A one-dimensional cluster ABC with contact forces

The real line holds one particle A of mass 9, one particle B of mass 2 and one particle C of mass 9. H = Σpᵢ²/2mᵢ + Σgᵢⱼδ(xᵢ − xⱼ) over three pairs (ħ = 1), where g(AB) = −4, g(AC) = −1 and g(BC) = 2. Is ABC stable, and where is the bottom E of its spectrum?

Decimal bounds, including those on the binding energy, are rounded outwards (lower ones down, upper ones up). Percentages come from the printed bounds.

A pair of reduced mass μ has the cusp exp(−κ|x|), with κ = −μg: κ(AB) = 4 × 18/11 = 72/11, κ(AC) = 1 × 9/2 = 9/2 and κ(BC) = −2 × 18/11 = −36/11. So AB is bound at −½ × 72/11 × 4 = −144/11 and AC is bound at −½ × 9/2 × 1 = −9/4.

Hall–Post: the internal kinetic energy is the sum of the pairs' relative ones with weights (mᵢ + mⱼ)/20, and each weight divides that pair's energy. Dropping the BC repulsion leaves E ≥ −(144/11)/(11/20) − (9/4)/(9/10) = −6365/242 ≥ −26.3017.

Barta: E is at least the least Hψ/ψ of any positive ψ. The product ψ of the three cusps cancels every δ, and decays in each gap at the rate a = Σκ of the pairs spanning it. With vᵢ = −∂ᵢ ln ψ/mᵢ, the three orderings up to reflection have
ordering | a | v | Hψ/ψ = −Σ½mv² | probability
ABC | 243/22, 27/22 | −27/22, 54/11, 3/22 | −6561/968 − 2916/121 − 81/968 = −14985/484 | 4/19
ACB | 243/22, 36/11 | −27/22, 19/22, 18/11 | −6561/968 − 3249/968 − 324/121 = −6201/484 | 3/38
BAC | 36/11, 27/22 | −18/11, 5/22, 3/22 | −324/121 − 225/968 − 81/968 = −1449/484 | 27/38
The least value, in ABC, proves E ≥ −14985/484 ≥ −30.9608. The probabilities go as 1/Πa, and averaging gives E ≤ −8073/836 ≤ −9.6566.

The v need not be a gradient. Squaring ∂ᵢ + mᵢvᵢ proves E ≥ −max Σ½mv² whenever the separation speeds of two neighbours, before and after their exchange, add up to at least −2g: 8 for AB, 2 for AC and −4 for BC. The optimum rounds to this, with v reversed and negated in mirror images.
ordering | v | Σ½mv²
ABC | −0.74, 3.28, 0.02 | 13.2244
ACB | −1.25, 1.16, 0.42 | 13.26285
BAC | −3.4, 0.58, 0.17 | 13.20385
In ABC, for instance, AB has 4.02 + 3.98 = 8 with BAC and BC has −3.26 − 0.74 = −4 with ACB. Hence E ≥ −13.26285.

For an upper bound, let the rate in a gap depend freely on the two groups that it separates: a = 6.6 for A–BC, 6.5 for B–AC and 0.01 for C–AB.
ordering | probability | v | Σ½mv² | contacts Σga
ABC | 0.4958 | −11/15, 3.295, 1/900 | 13.28 | −26.4 + 0.02 = −26.38
ACB | 0.0008 | −11/15, 1/90, 3.25 | 12.98 | −6.6 + 13 = 6.4
BAC | 0.5034 | −3.25, 649/900, 1/900 | 12.90 | −26 − 0.01 = −26.01
The unrounded entries give E ≤ −13.0804, and sums of 3, 8 and 24 such functions give −13.0907, −13.0908 and −13.0908 (0.53 s).

Against E ≤ −144/11, the energy of separated fragments, relative gaps are 101% for Hall–Post, 137% for Barta and 0.97% for the unrounded v, whose bound is −13.2173 (10 ms). Dropping the BC repulsion lowers that to −15.529.

Thresholds are −144/11 for C + AB, −9/4 for B + AC and 0 for A + BC. The upper bound is not below the value for C + AB, so stability is left open, but the binding energy cannot exceed 0.1264.